Replacing the long-range repulsion in a 14-dot piece of the square lattice by a short-range lower bound

The dots, with one orbital each, lie on a square grid:

 1   2   3   4
 5   6   7   8
 9  10  11  12
    13  14

The 20 nearest-neighbour bonds are 1–2–3–4, 5–6–7–8, 9–10–11–12, 13–14, 1–5, 2–6, 3–7, 4–8, 5–9, 6–10, 7–11, 8–12, 10–13 and 11–14. The Hamiltonian is H = −t Σ hᵢⱼ + U Σ nᵢ↑nᵢ↓ + Σ Vᵢⱼnᵢnⱼ, where hᵢⱼ = Σσ (c†ᵢσ cⱼσ + h.c.) hops along a bond. Here t = 1 and U = 4, so energies are in units of t. The last sum has each pair of dots once. At r spacings apart, Vᵢⱼ is 2/r rounded to 0.01.

E₀ is the lowest energy of this finite extended Hubbard model with three electrons. How much of the repulsion can a short-range model keep, while staying below it as an operator?

Bounds are rounded outwards (lower ones down, upper ones up), and the uniform repulsion W is rounded down. Errors come from the printed numbers.

Up to one-body terms the repulsion is ½Σᵢⱼ Vᵢⱼnᵢnⱼ, with Vᵢᵢ = U. Some of its rows are:
dot 1: 4.00, 2.00, 1.00, 0.67, 2.00, 1.41, 0.89, 0.63, 1.00, 0.89, 0.71, 0.55, 0.63, 0.55
dot 2: 2.00, 4.00, 2.00, 1.00, 1.41, 2.00, 1.41, 0.89, 0.89, 1.00, 0.89, 0.71, 0.67, 0.63
dot 5: 2.00, 1.41, 0.89, 0.63, 4.00, 2.00, 1.00, 0.67, 2.00, 1.41, 0.89, 0.63, 0.89, 0.71
dot 6: 1.41, 2.00, 1.41, 0.89, 2.00, 4.00, 2.00, 1.00, 1.41, 2.00, 1.41, 0.89, 1.00, 0.89
dot 9: 1.00, 0.89, 0.71, 0.55, 2.00, 1.41, 0.89, 0.63, 4.00, 2.00, 1.00, 0.67, 1.41, 0.89
dot 10: 0.89, 1.00, 0.89, 0.71, 1.41, 2.00, 1.41, 0.89, 2.00, 4.00, 2.00, 1.00, 2.00, 1.41

Put xᵢ = nᵢ − ρᵢ, with ρ = (0.22, 0.17, 0.17, 0.22, 0.31, 0.24, 0.24, 0.31, 0.18, 0.25, 0.25, 0.18, 0.13, 0.13) rounded from the symmetry-averaged density of H's numerical ground state, so that Σxᵢ = 0; all eigenvalues below are on such neutral vectors. If V − W is positive semidefinite on them, dropping ½x·(V − W)x can only lower the energy. This is Onsager's argument, and it leaves the repulsion W and a one-body potential. The simpler model's ground state, tried in the full H, also gives an upper bound. A uniform on-site W can be as large as V's least eigenvalue, 0.992, whose charge pattern is (0.15, −0.27, 0.27, −0.15, −0.23, 0.43, −0.43, 0.23, 0.16, −0.35, 0.35, −0.16, 0.12, −0.12). With W = 0.99, the dropped term's mean in H's numerical ground state is spread over V's eigenvectors as follows.

eigenvalue v | ⟨x²⟩ along it | ½(v − 0.99)⟨x²⟩
0.992 | 0.2320 | 0.0002
1.335 | 0.2047 | 0.035
1.336 | 0.2477 | 0.043
1.620 | 0.1979 | 0.062
1.920 | 0.2176 | 0.101
1.983 | 0.2266 | 0.113
2.118 | 0.2040 | 0.115
2.165 | 0.1942 | 0.114
3.400 | 0.1539 | 0.185
3.446 | 0.1816 | 0.223
3.483 | 0.1755 | 0.219
6.365 | 0.1029 | 0.277
6.522 | 0.0759 | 0.210

A small semidefinite program then chooses, for each of three ranges, a W that is positive semidefinite on neutral vectors and makes that mean nearly least, and V − W ⪰ 0 is checked exactly after rounding. The table has one entry of each symmetry class where some W isn't 0.

dot or pair | V | W on-site | W up to one bond | W up to two bonds
1 | 4.00 | 1.69 | 2.82 | 3.07
2 | 4.00 | 0.78 | 2.12 | 2.80
5 | 4.00 | 0.87 | 2.22 | 2.82
6 | 4.00 | 0.85 | 1.81 | 2.78
9 | 4.00 | 1.76 | 2.24 | 2.90
10 | 4.00 | 0.67 | 1.88 | 2.73
13 | 4.00 | 1.69 | 2.08 | 2.83
1–2 | 2.00 | 0 | 0.68 | 1.00
1–5 | 2.00 | 0 | 0.70 | 1.04
2–3 | 2.00 | 0 | 0.57 | 0.89
2–6 | 2.00 | 0 | 0.31 | 0.85
5–6 | 2.00 | 0 | 0.32 | 0.87
5–9 | 2.00 | 0 | 0.56 | 0.96
6–7 | 2.00 | 0 | 0.38 | 0.86
6–10 | 2.00 | 0 | 0.39 | 0.85
9–10 | 2.00 | 0 | 0.38 | 0.87
10–11 | 2.00 | 0 | 0.44 | 0.88
10–13 | 2.00 | 0 | 0.38 | 0.89
13–14 | 2.00 | 0 | 0.57 | 0.94
1–3 | 1.00 | 0 | 0 | 0.14
1–6 | 1.41 | 0 | 0 | 0.40
1–9 | 1.00 | 0 | 0 | 0.13
2–5 | 1.41 | 0 | 0 | 0.34
2–7 | 1.41 | 0 | 0 | 0.33
2–10 | 1.00 | 0 | 0 | 0.01
5–7 | 1.00 | 0 | 0 | 0.05
5–10 | 1.41 | 0 | 0 | 0.31
6–9 | 1.41 | 0 | 0 | 0.36
6–11 | 1.41 | 0 | 0 | 0.34
6–13 | 1.00 | 0 | 0 | 0.05
9–11 | 1.00 | 0 | 0 | 0.11
9–13 | 1.41 | 0 | 0 | 0.43
10–14 | 1.41 | 0 | 0 | 0.33

Each interacting model's energy is certified by Cholesky factorization in every spin sector, in about 0.2 s. The best determinant found gives −4.449, which is 0.176 above the last row's upper bound. Errors are measured from that bound, as shares of this correlation energy.

W | largest eigenvalue of V − W | dropped term's mean in H's state | Σ⟨nᵢ↑nᵢ↓⟩ in the simpler model | E₀ ≥ | E₀ ≤ | lower bound's error
none (Hartree) | 6.52 | 2.892 | 0.15 | −7.895 | −4.168 | 1858%
uniform on-site | 5.53 | 1.697 | 0.10 | −6.552 | −4.350 | 1095%
on-site | 5.33 | 1.531 | 0.11 | −6.366 | −4.384 | 989%
up to one bond | 3.25 | 0.595 | 0.07 | −5.282 | −4.503 | 373%
up to two bonds | 1.42 | 0.168 | 0.05 | −4.800 | −4.619 | 99%
all of V | 0.00 | 0.000 | 0.05 | −4.626 | −4.625 | –

Cutting V off in the fluctuations x, while keeping the one-body potential, isn't safe. Taking U alone or U and the bonds' Vᵢⱼ as W leaves least eigenvalues of −3.01 and −2.60 in V − W, and gives energies of about −2.757 and −4.023, both above E₀.